Casimir bounds for a Heisenberg magnet on a graph of eleven sites and 18 bonds

Site i has spin sᵢ and spin vector Sᵢ (ħ = 1). Enclose the lowest eigenvalue E₀ of
  (a) H = 2S₁·S₂ + 5S₁·S₃ + 2S₂·S₃ + 2S₂·S₄ + 2S₃·S₅ + 5S₃·S₆ + 5S₃·S₇ + 5S₄·S₆ + 5S₄·S₇ + 5S₄·S₈ + 2S₄·S₉ + 2S₅·S₁₀ + 2S₅·S₁₁ + 5S₆·S₁₁ + 5S₇·S₁₁ + 2S₈·S₉ + 2S₉·S₁₁ + 5S₁₀·S₁₁, with all spins 3/2
  (b) H = S₁·S₂ + S₁·S₃ + S₂·S₃ + S₂·S₄ + S₃·S₅ + S₃·S₆ + S₃·S₇ + S₄·S₆ + S₄·S₇ + S₄·S₈ + S₄·S₉ + S₅·S₁₀ + S₅·S₁₁ + S₆·S₁₁ + S₇·S₁₁ + S₈·S₉ + S₉·S₁₁ + S₁₀·S₁₁, with spin 1 on sites 1, 2, 5, 6, 7, 8, 9 and 10; 1/2 on sites 3, 4 and 11

Bounds are rounded outwards (lower ones down, upper ones up). Percentages come from the rounded numbers as printed.

(a) Giving each term its own lowest eigenvalue, E₀ ≥ −945/4. Larger blocks can do better, and the addition of angular momenta solves some of them.

If the spins of two groups of sites add up to p ≥ q, the scalar product of their spin vectors is at least −q(p + 1). Allowing stars (a site with some of its neighbours), write H as the sum of the left sides in
  2S₁·(S₂ + S₃) ≥ −2·(3/2)·4 = −12
  S₃·(S₁ + S₆ + S₇) ≥ −(3/2)·(11/2) = −33/4
  2S₃·(S₁ + S₂ + S₅ + S₆ + S₇) ≥ −2·(3/2)·(17/2) = −51/2
  S₄·(S₆ + S₇ + S₈) ≥ −33/4
  2S₄·(S₂ + S₆ + S₇ + S₈ + S₉) ≥ −51/2
  2S₆·(S₃ + S₄ + S₁₁) ≥ −2·(3/2)·(11/2) = −33/2
  2S₇·(S₃ + S₄ + S₁₁) ≥ −33/2
  2S₈·(S₄ + S₉) ≥ −12
  2S₁₀·(S₅ + S₁₁) ≥ −12
  S₁₁·(S₆ + S₇ + S₁₀) ≥ −33/4
  2S₁₁·(S₅ + S₆ + S₇ + S₉ + S₁₀) ≥ −51/2
The shared terms add up: 2 + 1 + 2 = 5 for S₁·S₃, S₆·S₁₁, S₇·S₁₁, S₁₀·S₁₁; 1 + 2 + 2 = 5 for S₃·S₆, S₃·S₇, S₄·S₆, S₄·S₇, S₄·S₈. So E₀ ≥ −681/4 = −170.25.

Over all pairs of a group with total spin S, Σ Sᵢ·Sⱼ = [S(S+1) − Σ sᵢ(sᵢ+1)]/2. Allowing fully connected groups, write H as the sum of the left sides in
  S₃·(S₁ + S₆ + S₇) ≥ −33/4
  2S₃·(S₁ + S₅ + S₆ + S₇) ≥ −2·(3/2)·7 = −21
  S₄·(S₆ + S₇ + S₈) ≥ −33/4
  2S₄·(S₂ + S₆ + S₇ + S₈) ≥ −21
  2S₆·(S₃ + S₄ + S₁₁) ≥ −33/2
  2S₇·(S₃ + S₄ + S₁₁) ≥ −33/2
  S₁₁·(S₆ + S₇ + S₁₀) ≥ −33/4
  2S₁₁·(S₆ + S₇ + S₉ + S₁₀) ≥ −21
  2[S₁·S₂ + S₁·S₃ + S₂·S₃] ≥ 2(3/4 − 3·(15/4))/2 = −21/2
  2[S₄·S₈ + S₄·S₉ + S₈·S₉] ≥ −21/2
  2[S₅·S₁₀ + S₅·S₁₁ + S₁₀·S₁₁] ≥ −21/2
Here 1 + 2 + 2 = 5 for S₁·S₃, S₃·S₆, S₃·S₇, S₄·S₆, S₄·S₇, S₄·S₈, S₁₀·S₁₁; 2 + 1 + 2 = 5 for S₆·S₁₁, S₇·S₁₁. So E₀ ≥ −609/4 = −152.25. Allowing bipartite blocks (two groups with every bond between them) gains nothing.

For an upper bound, take the state with
  S₁ + S₅ + S₆ + S₇ + S₉ + S₁₀ (spin 9) and S₃ + S₄ + S₁₁ (spin 9/2) coupled to spin 9/2 up, with scalar product −45 and ⟨S₁ᶻ⟩ = ⟨S₅ᶻ⟩ = ⟨S₆ᶻ⟩ = ⟨S₇ᶻ⟩ = ⟨S₉ᶻ⟩ = ⟨S₁₀ᶻ⟩ = 15/11, ⟨S₃ᶻ⟩ = ⟨S₄ᶻ⟩ = ⟨S₁₁ᶻ⟩ = −27/22
  S₂ᶻ = S₈ᶻ = 3/2
In a group of sites at its largest spin p, Sᵢ acts as sᵢ/p times the group's spin, and an inner bond gives sᵢsⱼ. The moments follow from a rule: if spins p and q are coupled to total spin S with Sᶻ = S, the first has the mean z component [S(S+1) + p(p+1) − q(q+1)]/(2S + 2). A bond between separate factors of the state gives ⟨Sᵢᶻ⟩⟨Sⱼᶻ⟩. This gives ⟨H⟩ = 2·(15/11)·(3/2) + 5·(−5/2) + 2·(3/2)·(−27/22) + 2·(3/2)·(−27/22) + 2·(−5/2) + 5·(−5/2) + 5·(−5/2) + 5·(−5/2) + 5·(−5/2) + 5·(−27/22)·(3/2) + 2·(−5/2) + 2·(9/4) + 2·(−5/2) + 5·(−5/2) + 5·(−5/2) + 2·(3/2)·(15/11) + 2·(−5/2) + 5·(−5/2) = −5451/44 ≤ −123.8863.

Hence −152.25 ≤ E₀ ≤ −123.8863, a gap of 23% of the trial energy's depth below the spectrum's mean (at 0).

(b) Term by term, E₀ ≥ −21.

Allowing stars, write H as the sum of the left sides in
  S₁·S₂ ≥ −1·2 = −2
  S₅·S₁₀ ≥ −2
  S₈·S₉ ≥ −2
  S₃·(S₁ + S₂ + S₅ + S₆ + S₇) ≥ −(1/2)·6 = −3
  S₄·(S₂ + S₆ + S₇ + S₈ + S₉) ≥ −3
  S₁₁·(S₅ + S₆ + S₇ + S₉ + S₁₀) ≥ −3
So E₀ ≥ −15.

Allowing fully connected groups, write H as the sum of the left sides in
  S₃·(S₅ + S₆ + S₇) ≥ −(1/2)·4 = −2
  S₄·(S₂ + S₆ + S₇) ≥ −2
  S₁₁·(S₆ + S₇ + S₉) ≥ −2
  S₁·S₂ + S₁·S₃ + S₂·S₃ ≥ (3/4 − 2·2 − 3/4)/2 = −2
  S₄·S₈ + S₄·S₉ + S₈·S₉ ≥ (3/4 − 3/4 − 2·2)/2 = −2
  S₅·S₁₀ + S₅·S₁₁ + S₁₀·S₁₁ ≥ −2
So E₀ ≥ −12. Allowing bipartite blocks gains nothing.

For an upper bound, take the state with
  S₆ + S₇ (spin 2) and S₃ + S₄ + S₁₁ (spin 3/2) coupled to spin 1/2 up, with scalar product −9/2 and ⟨S₃ᶻ⟩ = ⟨S₄ᶻ⟩ = ⟨S₁₁ᶻ⟩ = −1/6, ⟨S₆ᶻ⟩ = ⟨S₇ᶻ⟩ = 1/2
  the singlets S₁·S₂ = S₅·S₁₀ = S₈·S₉ = −2
This gives ⟨H⟩ = −2 − 3/4 − 3/4 − 3/4 − 3/4 − 2 − 3/4 − 3/4 − 2 = −21/2 = −10.5.

Hence −12 ≤ E₀ ≤ −10.5, a gap of 14% of the trial energy's depth below the spectrum's mean (at 0).